Local energies for two electrons on a graph of eight sites and twelve bonds

The bonds ⟨ij⟩ are 1–2, 1–3, 1–4, 1–5, 2–6, 3–7, 4–6, 4–7, 5–6, 5–7, 6–8, 7–8. An up and a down electron hop with amplitude −t, and have energy U on the same site and V on bonded sites. Enclose the lowest eigenvalue E₀ for
  (a) t = 1; U = −2; V = 3
  (b) t = 3; U = 4; V = 3

Bounds are rounded outwards (lower ones down, upper ones up). Percentages come from the rounded numbers as printed.

(a) Let ψ depend on the particles' sites, in the order named. No off-diagonal element is positive, so by Perron–Frobenius some ground state is nonnegative and has every symmetry. Up to the site permutations (1 6 7)(2 8 3), (4 5) and (1 6)(3 8), and exchanging the electrons, the amplitudes (with their weights) are ψ₁ on [1,1] (3), ψ₂ on [1,2] (12), ψ₃ on [1,4] (12), ψ₄ on [1,6] (6), ψ₅ on [1,8] (6), ψ₆ on [2,2] (3), ψ₇ on [2,3] (6), ψ₈ on [2,4] (12), ψ₉ on [4,4] (2), ψ₁₀ on [4,5] (2). The weight w counts the configurations that share an amplitude. H is symmetric for the squared norm Σ wψ², and ⟨H⟩ = Σ wψ(Hψ)/Σ wψ². On the amplitudes, H acts as
  (Hψ)₁ = −2ψ₁ − 4ψ₂ − 4ψ₃
  (Hψ)₂ = −ψ₁ + 3ψ₂ − ψ₄ − ψ₆ − ψ₇ − 2ψ₈
  (Hψ)₃ = −ψ₁ + 3ψ₃ − 2ψ₄ − 2ψ₈ − ψ₉ − ψ₁₀
  (Hψ)₄ = −2ψ₂ − 4ψ₃ − 2ψ₅
  (Hψ)₅ = −2ψ₄ − 2ψ₇ − 2ψ₈
  (Hψ)₆ = −4ψ₂ − 2ψ₆
  (Hψ)₇ = −2ψ₂ − 2ψ₅
  (Hψ)₈ = −2ψ₂ − 2ψ₃ − ψ₅
  (Hψ)₉ = −6ψ₃ − 2ψ₉
  (Hψ)₁₀ = −6ψ₃
The row sums are −10, −3, −4, −8, −6, −6, −4, −5, −8, −6, so E₀ ≥ −10 (Gershgorin).

For any positive ψ, the lowest level is a weighted average of the entry-by-entry ratios Hψ/ψ, as the overlap of ψ with that nonnegative ground state shows. So the least ratio is a lower bound (Barta), while ⟨H⟩ is an upper bound. ψ = (6, 3, 3, 4, 3, 3, 2, 3, 5, 3) gives Hψ = (−36, −12, −19, −24, −18, −18, −12, −15, −28, −18), with ratios of about −6, −4, −6.33, −6, −6, −6, −6, −5, −5.6, −6. The least gives E₀ ≥ −19/3 ≥ −6.3334, and ⟨H⟩ = (−648 − 432 − 684 − 576 − 324 − 162 − 144 − 540 − 280 − 108)/(108 + 108 + 108 + 96 + 54 + 27 + 24 + 108 + 50 + 18) = −3898/701 ≤ −5.5606.

ψ = (18, 7, 10, 13, 10, 8, 6, 8, 16, 11) gives Hψ = (−104, −40, −57, −74, −54, −44, −34, −44, −92, −60), with ratios of about −5.78, −5.71, −5.7, −5.69, −5.4, −5.5, −5.67, −5.5, −5.75, −5.45. The least gives E₀ ≥ −52/9 ≥ −5.7778, and ⟨H⟩ = (−5616 − 3360 − 6840 − 5772 − 3240 − 1056 − 1224 − 4224 − 2944 − 1320)/(972 + 588 + 1200 + 1014 + 600 + 192 + 216 + 768 + 512 + 242) = −8899/1576 ≤ −5.6465.

Hence −5.7778 ≤ E₀ ≤ −5.6465, a gap of 3.6% of the trial energy's depth below the best unsymmetrized configuration (at −2). Numerically (uncertified) E₀ ≈ −5.6503, so the lower bound has 97% of the slack.

(b) Now
  (Hψ)₁ = 4ψ₁ − 12ψ₂ − 12ψ₃
  (Hψ)₂ = −3ψ₁ + 3ψ₂ − 3ψ₄ − 3ψ₆ − 3ψ₇ − 6ψ₈
  (Hψ)₃ = −3ψ₁ + 3ψ₃ − 6ψ₄ − 6ψ₈ − 3ψ₉ − 3ψ₁₀
  (Hψ)₄ = −6ψ₂ − 12ψ₃ − 6ψ₅
  (Hψ)₅ = −6ψ₄ − 6ψ₇ − 6ψ₈
  (Hψ)₆ = −12ψ₂ + 4ψ₆
  (Hψ)₇ = −6ψ₂ − 6ψ₅
  (Hψ)₈ = −6ψ₂ − 6ψ₃ − 3ψ₅
  (Hψ)₉ = −18ψ₃ + 4ψ₉
  (Hψ)₁₀ = −18ψ₃
The row sums are −20, −15, −18, −24, −18, −8, −12, −15, −14, −18, so E₀ ≥ −24.

ψ = (4, 3, 4, 5, 4, 2, 3, 3, 4, 4) gives Hψ = (−68, −51, −72, −90, −66, −28, −42, −54, −56, −72), with ratios −17, −17, −18, −18, −16.5, −14, −14, −18, −14, −18. The least gives E₀ ≥ −18, and ⟨H⟩ = (−816 − 1836 − 3456 − 2700 − 1584 − 168 − 756 − 1944 − 448 − 576)/(48 + 108 + 192 + 150 + 96 + 12 + 54 + 108 + 32 + 32) = −3571/208 ≤ −17.1682.

ψ = (15, 11, 16, 20, 14, 7, 9, 12, 14, 17) gives Hψ = (−264, −192, −282, −342, −246, −104, −150, −204, −232, −288), with ratios of about −17.6, −17.45, −17.625, −17.1, −17.57, −14.86, −16.67, −17, −16.57, −16.94. The least gives E₀ ≥ −141/8 = −17.625, and ⟨H⟩ = (−11880 − 25344 − 54144 − 41040 − 20664 − 2184 − 8100 − 29376 − 6496 − 9792)/(675 + 1452 + 3072 + 2400 + 1176 + 147 + 486 + 1728 + 392 + 578) ≤ −17.2658.

Hence −17.625 ≤ E₀ ≤ −17.2658, a gap of 2.1% of the trial energy's depth below the best unsymmetrized configuration (at 0). Numerically E₀ ≈ −17.2728, so the lower bound has 98% of the slack.